An exciton in a polarizable monolayer

The Rytova–Keldysh attraction with screening length r₀ = 0.5 is v = ∫₀^∞ e^(−t) dt/√(r² + 0.25t²). In excitonic units the relative motion in the continuum plane has H = −½∇² + V, with V = −v. Enclose E, the second level with angular momentum m = 1.

Bounds are rounded outwards (lower ones down, upper ones up), and coefficients so as to lower each tangent and raise the parabola. Gaps and percentages come from the printed numbers.

On radial functions, with measure r dr, H = −½(d²/dr² + (1/r)d/dr) + 0.5/r² + V. Near 0, v ≈ 2 ln(0.5615/r) + 4r, and far out v ≈ 1/r − 0.25/r³. Since V ≥ −1/r, the Coulomb level with one node, n = 5/2, gives E ≥ −1²/(2·2.5²) = −2/25. V is convex in 1/r, so it lies above its tangent at r = 6.4, −0.0018 − 0.9831/r. Hence E ≥ −0.0018 − 0.9831²/(2·2.5²) ≥ −0.0792. V is concave in r², so it lies below the parabola −0.0935 + 0.0001218r² that touches at r = 16. Its frequency is ω = √0.0002436, so E ≤ −0.0935 + 4ω ≤ −0.031.

Some values, each from the unrounded v:
r | r·v | V | tangent | parabola
0.3 | 0.637 | −2.12 | −3.28 | −0.0935
1 | 0.881 | −0.881 | −0.985 | −0.0934
2 | 0.955 | −0.477 | −0.493 | −0.0930
5 | 0.991 | −0.198 | −0.198 | −0.0905
7 | 0.995 | −0.142 | −0.142 | −0.0875
10 | 0.998 | −0.0998 | −0.100 | −0.0813
20 | 0.999 | −0.0500 | −0.0510 | −0.0448
50 | 1.00 | −0.0200 | −0.0215 | 0.211

Temple's E ≥ ⟨H⟩ − variance/(ρ − ⟨H⟩) needs a floor ρ under all but two levels of m = 1. The tangent at r = 12, with n = 7/2, gives −0.00029 − 0.995²/(2·3.5²) ≥ −0.0407. That is used as ρ.

Lehmann's and Ritz's bounds from r (1 + αr)exp(−αr), with a geometric sequence of α chosen afresh in each row. The moments (uncertified) are Ritz's, and the variance is that of the mixture with the highest Temple bound. Gaps are relative to the binding at the best upper bound.
functions | first α | ratio | ⟨r⟩ | ⟨v⟩ | variance | lower | upper | gap/binding | seconds, given the α
2 | 0.28 | 3 | 10.6 | 0.133 | 3.1e-4 | −0.0832 | −0.0738 | 0.13 | 0.02
3 | 0.28 | 3 | 10.6 | 0.134 | 6.0e-5 | −0.0757 | −0.0738 | 0.025 | 0.02
4 | 0.09 | 3 | 10.7 | 0.130 | 5.9e-5 | −0.0752 | −0.0737 | 0.020 | 0.02
6 | 0.4 | 1.5 | 9.43 | 0.146 | 9.4e-6 | −0.07488 | −0.07466 | 0.0029 | 0.03
9 | 0.4 | 1.3 | 9.62 | 0.144 | 1.6e-6 | −0.074776 | −0.074738 | 5.1e-4 | 0.03
13 | 0.3 | 1.3 | 9.63 | 0.144 | 4.9e-8 | −0.0747413 | −0.0747398 | 2.0e-5 | 0.04
18 | 0.3 | 1.3 | 9.63 | 0.144 | 2.2e-9 | −0.074739865 | −0.074739839 | 3.5e-7 | 0.06

So −0.074739865 ≤ E ≤ −0.074739839. Half of the variance comes from r < 0.58 with two functions, and from r < 25 with 18. Relative to the binding energy, the earlier lower bounds fall short of the best upper one by 7.0% (Coulomb) and 6.0% (tangent). With reduced mass 0.2 and mean permittivity 6, the units are 1.59 nm and 151 meV, and the binding is about 11.3 meV.

Varying r₀:
r₀ | tangent | parabola | lower | upper
0.175 | −0.08 | −0.0311 | −0.078673 | −0.078666
0.35 | −0.0796 | −0.0311 | −0.076559 | −0.076556
0.5 | −0.0792 | −0.031 | −0.074740 | −0.074739
0.7 | −0.0784 | −0.031 | −0.072462 | −0.072460
1.4 | −0.0747 | −0.0307 | −0.065866 | −0.065865